Ground-state positivity for a Kitaev–Γ model on a tree of five sites

Each site has a spin ½ with Pauli matrices X, Y, Z, and a string is a product of these. Without a trial state, bound ⟨O⟩ from below in every ground state, for
  H = −3Z₁Z₂ − 3X₂X₃ − 2Y₂Y₄ − 2X₄X₅ − X₁Y₂ − Y₁X₂ − Y₂Z₃ − Z₂Y₃ + 2X₂Z₄ + 2Z₂X₄ + 2Y₄Z₅ + 2Z₄Y₅
    O = −Y₄Z₅

Lower bounds are rounded down. Percentages come from the rounded numbers as printed.

No operator A can lower a ground state's energy E₀, so ⟨A†[H, A]⟩ = ⟨A†(H − E₀)A⟩ ≥ 0. Write Re for the Hermitian part. Squares have nonnegative means in any state. Take
  A₁ = 3X₅ − 2iY₄Y₅ + X₄ + iZ₄Z₅
    [H, A₁] = 4iY₂Z₄ + 4Y₂X₄Z₅ − 12X₄ − 16iZ₄Z₅ − 12X₅ + 16iY₄Y₅ − 8X₂X₄Y₅ + 4iX₂Y₄ + 8Z₂Z₄Y₅ + 4Z₂Y₄Z₅
    Re(A₁†[H, A₁]) = −96 + 8Y₂Y₄ + 8Y₂Z₅ − 96X₄X₅ − 100Z₄Y₅ − 100Y₄Z₅ − 20X₂Z₄ − 16X₂Y₅ − 20Z₂X₄ − 16Z₂X₅
  A₂ = 3Y₅ + 2iY₄X₅ + iX₄Z₅ − Z₄
    [H, A₂] = −4Y₂Z₄Z₅ + 4iY₂X₄ − 16iX₄Z₅ + 12Z₄ − 12Y₅ − 16iY₄X₅ + 8X₂X₄X₅ − 4X₂Y₄Z₅ − 8Z₂Z₄X₅ + 4iZ₂Y₄
    Re(A₂†[H, A₂]) = −96 + 8Y₂Y₄ + 8Y₂Z₅ + 100X₄X₅ + 96Z₄Y₅ − 100Y₄Z₅ − 20X₂Z₄ + 16X₂Y₅ − 20Z₂X₄ + 16Z₂X₅
  A₃ = Y₄Z₅ − Y₂Y₄ − 2Z₂X₄ − 2iZ₂Z₄Z₅
    A₃†A₃ = 10 − 2Y₂Z₅ + 4Z₂X₄ + 4X₂Z₄ + 8Y₄Z₅
Let W = Re(A₁†[H, A₁]) + Re(A₂†[H, A₂]) + 10A₃†A₃, and compare it with O term by term:
operator | coefficient in W | in 120·O
Y₄Z₅ | −100 − 100 + 10·8 = −120 | −120
Y₂Y₄ | 8 + 8 = 16 | 0
Y₂Z₅ | 8 + 8 + 10·(−2) = −4 | 0
X₄X₅ | −96 + 100 = 4 | 0
Z₄Y₅ | −100 + 96 = −4 | 0
X₂Z₄ | −20 − 20 + 10·4 = 0 | 0
X₂Y₅ | −16 + 16 = 0 | 0
Z₂X₄ | −20 − 20 + 10·4 = 0 | 0
Z₂X₅ | −16 + 16 = 0 | 0
1 | −96 − 96 + 10·10 = −92 | 0
So 120·O = W + 92 − 16Y₂Y₄ + 4Y₂Z₅ − 4X₄X₅ + 4Z₄Y₅. As ⟨W⟩ ≥ 0 and no string's mean exceeds 1 in size, ⟨O⟩ ≥ (92 − 16 − 4 − 4 − 4)/120 = 8/15 ≥ 0.5333.

Numerically (uncertified) the least mean is 0.886, of which the bound proves 60%.